Consistent marginals for the spin-3/2 XX bond-alternating chain with single-ion anisotropy

Each cell n ∈ ℤ has spins aₙ and bₙ of length 3/2 (ħ = 1), and

H = Σₙ [aˣₙbˣₙ + aʸₙbʸₙ − 0.25 (bˣₙaˣₙ₊₁ + bʸₙaʸₙ₊₁) + (aᶻₙ)² + (bᶻₙ)²].

Bound the ground-state energy per cell, e, by requiring a cluster's density matrix to look translation invariant.

Gaps and percentages come from the printed, rounded numbers, unless stated otherwise.

On the consecutive sites a₁, b₁, a₂, b₂, a₃ (written a₁…a₃), sharing each term equally among its copies gives

K = (1/2) [aˣ₁bˣ₁ + aʸ₁bʸ₁ + aˣ₂bˣ₂ + aʸ₂bʸ₂ + (bᶻ₁)² + (bᶻ₂)²] − (1/8) (bˣ₁aˣ₂ + bʸ₁aʸ₂ + bˣ₂aˣ₃ + bʸ₂aʸ₃) + (1/3) [(aᶻ₁)² + (aᶻ₂)² + (aᶻ₃)²],

whose translates add up to H. The lowest sectors of K begin at −2.14631 for total Sᶻ = ±½ (155 states), −1.911 for ±3/2 (135) and −1.476 for ±5/2 (101). So e ≥ −2.1464 (bounds are verified and rounded outwards). Averaged over translations, the true state has the same reduced density matrix (marginal) on a₁b₁a₂ and a₂b₂a₃, and minimizing ⟨K⟩ under that condition raises the bound to −2.0934. To see what matters, each row below requires one more operator to have the same mean on all its copies in the cluster. Each was picked for its gain and simplicity, from up to 13 tried at that step.

operator | copies' means in the previous optimal density matrix | e ≥ | part of the full gain so far | lost if only this row is dropped (from unrounded values)
(aᶻₙ)² | 0.41, 0.46, 0.29 | −2.1209 | 48% | 77%
bˣₙaˣₙ₊₁ + bʸₙaʸₙ₊₁ | 1.48, 2.02 | −2.1049 | 78% | 3%
aˣₙbˣₙ + aʸₙbʸₙ | −2.54, −2.45 | −2.0972 | 93% | 11%
bᶻₙ(aᶻₙ₊₁)³ | −0.074, −0.110 | −2.0958 | 95% | 4%
aᶻₙ(aᶻₙ₊₁)³ | −0.023, −0.059 | −2.0947 | 98% | 3%
(bᶻₙ)² | 0.410, 0.421 | −2.0944 | 98% | 0.7%

The multipliers of these conditions add terms that cancel between translates. Rounded, they give the certificate

K′ = 0.3 (aˣ₁bˣ₁ + aʸ₁bʸ₁) + 0.7 (aˣ₂bˣ₂ + aʸ₂bʸ₂) − 0.15 (bˣ₁aˣ₂ + bʸ₁aʸ₂) − 0.1 (bˣ₂aˣ₃ + bʸ₂aʸ₃) + 0.2 (aᶻ₁)² + 0.8 (aᶻ₂)² + 0.45 (bᶻ₁)² + 0.55 (bᶻ₂)² + 0.1 bᶻ₁(aᶻ₂)³ − 0.1 bᶻ₂(aᶻ₃)³ + 0.05 aᶻ₁(aᶻ₂)³ − 0.05 aᶻ₂(aᶻ₃)³.

The lowest sectors of K′ begin at −2.0956 for total Sᶻ = ±½, −2.061 for ±3/2 and −1.929 for ±5/2. So e ≥ −2.0956. The last row's −2.0944 uses the multipliers before rounding, and the full −2.0934 uses all the conditions, in separate certificates.

Matrix-product states of bond dimension χ give e ≤ −1.948 (χ = 2), −2.045 (χ = 4), −2.050 (χ = 8) and −2.052 (χ = 16 to 32). The best product state found has −1.623, so the correlation energy is about 0.429. The table's three lower bounds impose no condition, equal means for the terms of H, and equal marginals. The gap from the third to −2.052 is given relative to the correlation energy.

best cluster tried of each length | states | no condition | terms of H | marginals | gap | time
a₁b₁a₂ | 64 | −2.209 | −2.181 | −2.181 | 30% | 0.4 s
a₁…b₂ | 256 | −2.163 | −2.143 | −2.143 | 21% | 0.2 s
a₁…a₃ | 1024 | −2.1464 | −2.097 | −2.0934 | 9.7% | 2 s

Hence −2.0934 ≤ e ≤ −2.052. The lower bound comes from the marginals on a₁…a₃, by a separate certificate that is not printed. On a₁…a₃, operators outside H close 8% of the gap left at −2.097.

uncertified mean | optimum on 5 spins | trial state
aˣₙbˣₙ + aʸₙbʸₙ | −2.493 | −2.496
bˣₙaˣₙ₊₁ + bʸₙaʸₙ₊₁ | 1.712 | 1.483
(aᶻₙ)² | 0.411 | 0.407
(bᶻₙ)² | 0.416 | 0.407
bᶻₙ(aᶻₙ₊₁)³ | −0.078 | −0.060
aᶻₙ(aᶻₙ₊₁)³ | −0.032 | −0.024

The optimum has entropy 1.14 bits on a₁…a₃ but 1.72 on a₁b₁a₂, a drop that no translation-invariant state can have.

With coefficient g on O = (aᶻₙ)² + (bᶻₙ)², equal marginals within a₁…a₃ and freshly optimized trial states with χ ≤ 16 give:

g | e ≥ | e ≤ | product state | gap | ⟨O⟩ at the optimum | in the trial state
0.25 | −2.835 | −2.792 | −2.461 | 13% | 1.195 | 1.207
0.5 | −2.556 | −2.511 | −2.150 | 12% | 1.040 | 1.046
1 | −2.0934 | −2.052 | −1.623 | 9.7% | 0.828 | 0.814
1.5 | −1.713 | −1.679 | −1.185 | 6.9% | 0.706 | 0.691
2 | −1.379 | −1.351 | −0.804 | 5.1% | 0.637 | 0.626